A moment hierarchy for spins 2 on a tube of 4 stacked triangles

All 12 sites have spin s = 2. H = Σ J Sᵢ·Sⱼ over 21 bonds:
J = 1 on 1–2, 1–3, 1–4, 2–3, 2–5, 3–6, 4–5, 4–6, 4–7, 5–6, 5–8, 6–9, 7–8, 7–9, 7–10, 8–9, 8–11, 9–12, 10–11, 10–12, 11–12
It has 2.4×10⁸ states and 12 site symmetries. Enclose its ground-state energy E₀.

Bounds are rounded outwards (lower ones down, upper ones up). Gaps and percentages come from the printed bounds.

Luttinger–Tisza. As a matrix, J + diag(μ) ⪰ 0 for μ = 2 on {1,2,3,10,11,12} and 3 on {4…9}. Then H + ½Σ μSᵢ² is a sum of squares, and E₀ ≥ −½Σ μ s(s+1) = −½(6×2×6 + 6×3×6) ≥ −90.000. With s² instead, unentangled states have ⟨H⟩ ≥ −60.000.

Or split H into solvable pieces and their symmetry images, and add up the minima. S(A) sums the spins on the sites A:
  0.5 S(1,2,3)² ≥ 0; likewise S(10,11,12)²
  0.5 S₄·S(1,7) ≥ −0.5×2×(4 + 1) = −5; likewise S₅·S(2,8), S₆·S(3,9), S₇·S(4,10), S₈·S(5,11) and S₉·S(6,12)
  0.5 S(4,5,6)² ≥ 0; likewise S(7,8,9)²
  0.5 S₁·S₄ ≥ −0.5×2×(2 + 1) = −3; likewise S₂·S₅, S₃·S₆, S₇·S₁₀, S₈·S₁₁ and S₉·S₁₂
Pairs in several pieces get their full J: 2×0.5 = 1 on 1–4, 4–7 (and pairs equivalent by symmetry). Subtract the squares' s(s+1) terms, 6×6 = 36. So E₀ ≥ −6×5 − 6×3 − 36 = −84. Luttinger–Tisza's optimum would make 0.5 S₄·S(1,7) ≈ −6.0, below its minimum.

From above, couple spins of sizes a and b to c (a ⊗ b → c), step by step. In a coupled state Sᵢ acts as gᵢS(A) (projection theorem), with g = 1 at first. Joining A to B adds the energy K times the product S(A)·S(B), where K = Σ J gᵢgⱼ over the bonds between them:
  Align S(1,7) to 4: g = 1/2.
  Align S(2,6) to 4: g = 1/2.
  Align S(5,9) to 4: g = 1/2.
  Align S(8,12) to 4: g = 1/2.
  S(2,6) with S₃, 4 ⊗ 2 → 2: product (6 − 20 − 6)/2 = −10, K = 2×1×(1/2) = 1, energy −10; g scales by (20 − 10)/6 = 5/3 and −2/3.
  S(2,3,6) with S(5,9), 2 ⊗ 4 → 2: product (6 − 6 − 20)/2 = −10, K = 3×1×(1/2)×(5/6) = 1.25, energy −12.5; g scales by (6 − 10)/6 = −2/3 and 5/3.
  S(2,3,5,6,9) with S(8,12), 2 ⊗ 4 → 2: product (6 − 6 − 20)/2 = −10, K = 3×1×(1/2)×(5/6) = 1.25, energy −12.5; g scales by (6 − 10)/6 = −2/3 and 5/3.
  S(2,3,5,6,8,9,12) with S₁₀, 2 ⊗ 2 → 4: product (20 − 6 − 6)/2 = 4, K = 1×(5/6) = 5/6, energy 10/3; g scales by 1/2 and 1/2.
  S(2,3,5,6,8,9,10,12) with S₁₁, 4 ⊗ 2 → 2: product (6 − 20 − 6)/2 = −10, K = 2×1×(5/12) + 1×(1/2) = 4/3, energy −40/3; g scales by (20 − 10)/6 = 5/3 and −2/3.
  S(2,3,5,6,8…12) with S₄, 2 ⊗ 2 → 4: product (20 − 6 − 6)/2 = 4, K = 1×(−25/54) + 1×(25/81) = −25/162, energy −50/81; g scales by 1/2 and 1/2.
  S(1,7) with S(2…6,8…12), 4 ⊗ 4 → 0: product (0 − 20 − 20)/2 = −20, K = 1×(25/162)×(1/2) + 1×(−10/81)×(1/2) + 2×1×(1/2)×(1/2) + 1×(25/72)×(1/2) + 1×(−25/108)×(1/2) + 1×(5/12)×(1/2) = 1013/1296, energy −5065/324.
So E₀ ≤ −10 − 2×12.5 + 10/3 − 40/3 − 50/81 − 5065/324 = −61.25, with S = 0.

Matrix-product states of spin 0 keeping 10, 30, 100 and 300 multiplets (6 s) certify E₀ ≤ −69.028, −70.179, −70.235 and −70.236. From below, minimize ⟨H⟩ over moments that obey ⟨O†O⟩ ≥ 0 for O in a growing span of operators, and two commutator conditions that any ground state meets. Quadratics are Sᵢ·Sⱼ, Sᵢ×Sⱼ and the symmetric traceless tensors SᵢᵃSⱼᵇ (also with i = j). Gaps are relative to the best trial energy, −70.236:
  the identity and the 12 spins, which is Luttinger–Tisza with the best μ (10 moments, <0.1 s): E₀ ≥ −90.000, gap 28%
  + quadratics on the 21 bonds (101 moments, <0.1 s): E₀ ≥ −72.212, gap 2.8%
  + quadratics on 45 pairs within distance 2 (205 moments, 0.1 s): E₀ ≥ −71.847, gap 2.3%
  + quadratics on all 66 pairs (232 moments, 0.2 s): E₀ ≥ −71.774, gap 2.2%
  + ⟨[H, Sᵢ·Sⱼ×Sₖ]⟩ = 0 (232 moments, 0.2 s): E₀ ≥ −71.758, gap 2.2%
  + ⟨[O†, [H, O]]⟩ ≥ 0 (232 moments, 0.8 s): E₀ ≥ −71.429, gap 1.7%
  + Sᵢ(Sⱼ·Sₖ) and Sᵢ·Sⱼ×Sₖ on connected sites (1272 moments, 3 s): E₀ ≥ −70.461, gap 0.32%
So −5.8718 ≤ E₀/12 ≤ −5.8530. Entanglement gains at least −60 + 70.236 = 10.236, and the enclosure's width, 0.225, is 2.2% of that.

The quadratics gain 18.226 in reaching −71.774. That bound falls to −73.181 (8% of the gain lost) without Sᵢ·Sⱼ, falls to −84.327 (69% of the gain lost) without Sᵢ×Sⱼ and falls to −71.793 (under 1% of the gain lost) without the tensors.

Uncertified mean ⟨Sᵢ·Sⱼ⟩ in the last relaxation (trial state in brackets), for 63 of the 66 pairs:
  distance 1: −2.52 (−2.50) on 6 pairs like 1–2, −4.75 (−4.74) on 6 pairs like 1–4, −2.27 (−2.26) on 6 pairs like 4–5, −4.41 (−4.41) on 3 pairs like 4–7
  distance 2: 1.98 (1.97) on 12 pairs like 1–5, 3.57 (3.59) on 6 pairs like 1–7, 1.89 (1.88) on 6 pairs like 4–8
  distance 3: −1.81 (−1.81) on 12 pairs like 1–8
  distance 4: 1.67 (1.67) on 6 pairs like 1–11
The pieces' gap of 20% arises as the trial state's unrounded correlations give 0.5 S(1,2,3)² ≈ 1.5 against 0, 0.5 S₄·S(1,7) ≈ −4.57 against −5, 0.5 S(4,5,6)² ≈ 2.2 against 0 and 0.5 S₁·S₄ ≈ −2.37 against −3.

With ⟨H⟩ at most the trial energy, quadratics and commutators certify that in any ground state ⟨Sᵢ·Sⱼ⟩, averaged over the 6 pairs like 4–5, is in [−2.45, −2.07], out of [−6, 4]. Likewise S(S+1) ≤ 5.2, so the total spin is at most 1.